He⁺ in a spherical cavity with a screening cloud and a Robin wall: Temple and Lehmann bounds

In atomic units, H = −½∇² − 2/r + 3 − 4r² acts in the 3D continuum region r < 0.5, with ∂ψ/∂r = −0.25ψ at r = 0.5. The terms after the first two are the potential of a uniform cloud of charge −1 that fills the ball. Enclose E, the second level with ℓ = 0. Levels are counted within that sector.

Bounds, including intermediate ones, are rounded outwards (lower ones down, upper ones up). Gaps and percentages come from the printed numbers.

If E < ρ ≤ E₃, the third level, then (H − E)(H − ρ) ≥ 0. That gives Temple's E ≥ ⟨H⟩ − variance/(ρ − ⟨H⟩) whenever ⟨H⟩ < ρ. A polynomial with two nodes whose local energy Hψ/ψ is proved to exceed 108.9 shows that E₃ does too. Rounding down, take ρ = 108.

Put r = ½x and write the radial function as f(x). On 0 < x < 1,
  Hf = [−2x f″ − 4f′ − (4 − 3x + x³)f]/x.
The measure is x² dx, and f needs f′(1) = −(1/8)f(1). The first three basis functions are
  f₁ = 9 − x,  Hf₁ = −32/x + 31 − 3x − 9x² + x³
  f₂ = 17x − 9x²,  Hf₂ = −68/x + 40 + 87x − 27x² − 17x³ + 9x⁴
  f₃ = 25x² − 17x³,  Hf₃ = −300 + 308x + 143x² − 51x³ − 25x⁴ + 17x⁵
i, j | ⟨fᵢ, fⱼ⟩ | ⟨fᵢ, Hfⱼ⟩ | ⟨Hfᵢ, Hfⱼ⟩
1, 1 | 227/10 | −14191/210 | 528119/1260
1, 2 | 403/20 | −1241/24 | 354155/504
2, 2 | 643/35 | −9599/420 | 10614473/6930
1, 3 | 373/21 | −51697/1260 | 1336759/2310
2, 3 | 2777/168 | −7921/1260 | 2654507/1848
3, 3 | 3817/252 | 51043/2772 | 79168085/36036

The 2×2 secular equation ε² − 29.3917ε − 102.582 ≈ 0 has roots −3.1521 and 32.544 (rounded up), so E ≤ 32.544. Lehmann's vector, which maximizes the Temple bound, is near
  f = 7f₁ − 8f₂ = 63 − 143x + 72x²,
  Hf = 320/x − 103 − 717x + 153x² + 143x³ − 72x⁴,
with ⟨H⟩ = 19423/597 ≈ 32.53 and variance 216.3. Subtracting 216.3/75.47 ≈ 2.87 gives E ≥ 29.66.
The 3×3 secular equation ε³ − 147.517ε² + 3321.18ε + 11980.6 ≈ 0 has roots −3.1555, 31.990 and 118.69 (rounded up), so E ≤ 31.990. Lehmann's vector is near
  f = 13f₁ − 6f₂ − 10f₃ = 117 − 115x − 196x² + 170x³,
  Hf = −8/x + 3163 − 3641x − 1385x² + 625x³ + 196x⁴ − 170x⁵,
with ⟨H⟩ ≈ 32.325 and variance 55.46. Subtracting 55.46/75.68 ≈ 0.733 gives E ≥ 31.592.

More polynomials close the gap, which is given relative to Δ = E₃ − E ≈ 77.1:
functions | Ritz upper | Temple with Ritz's vector | Lehmann lower | gap/Δ | seconds
2 | 32.6 | 29.6 | 29.6 | 0.039 | 0.002
3 | 31.99 | 31.26 | 31.61 | 0.0049 | 0.004
4 | 31.8195 | 31.7976 | 31.8140 | 7.1e-5 | 0.003
5 | 31.81810 | 31.81549 | 31.81729 | 1.1e-5 | 0.005
7 | 31.81793119 | 31.81792978 | 31.81793051 | 8.8e-9 | 0.009

At ρ = 108, raising the lower bound from 31.61 to 31.81793051 closes 55% of the 3-function gap.

Local-energy bounds on the lowest level at four values of ℓ:
ℓ | lower | upper
0 | −3.156 | −3.155
1 | 6.600 | 6.601
2 | 20.706 | 20.707
3 | 39.400 | 39.401
So E lies above the lowest levels of ℓ = 0, 1 and 2, and below every level of ℓ = 3.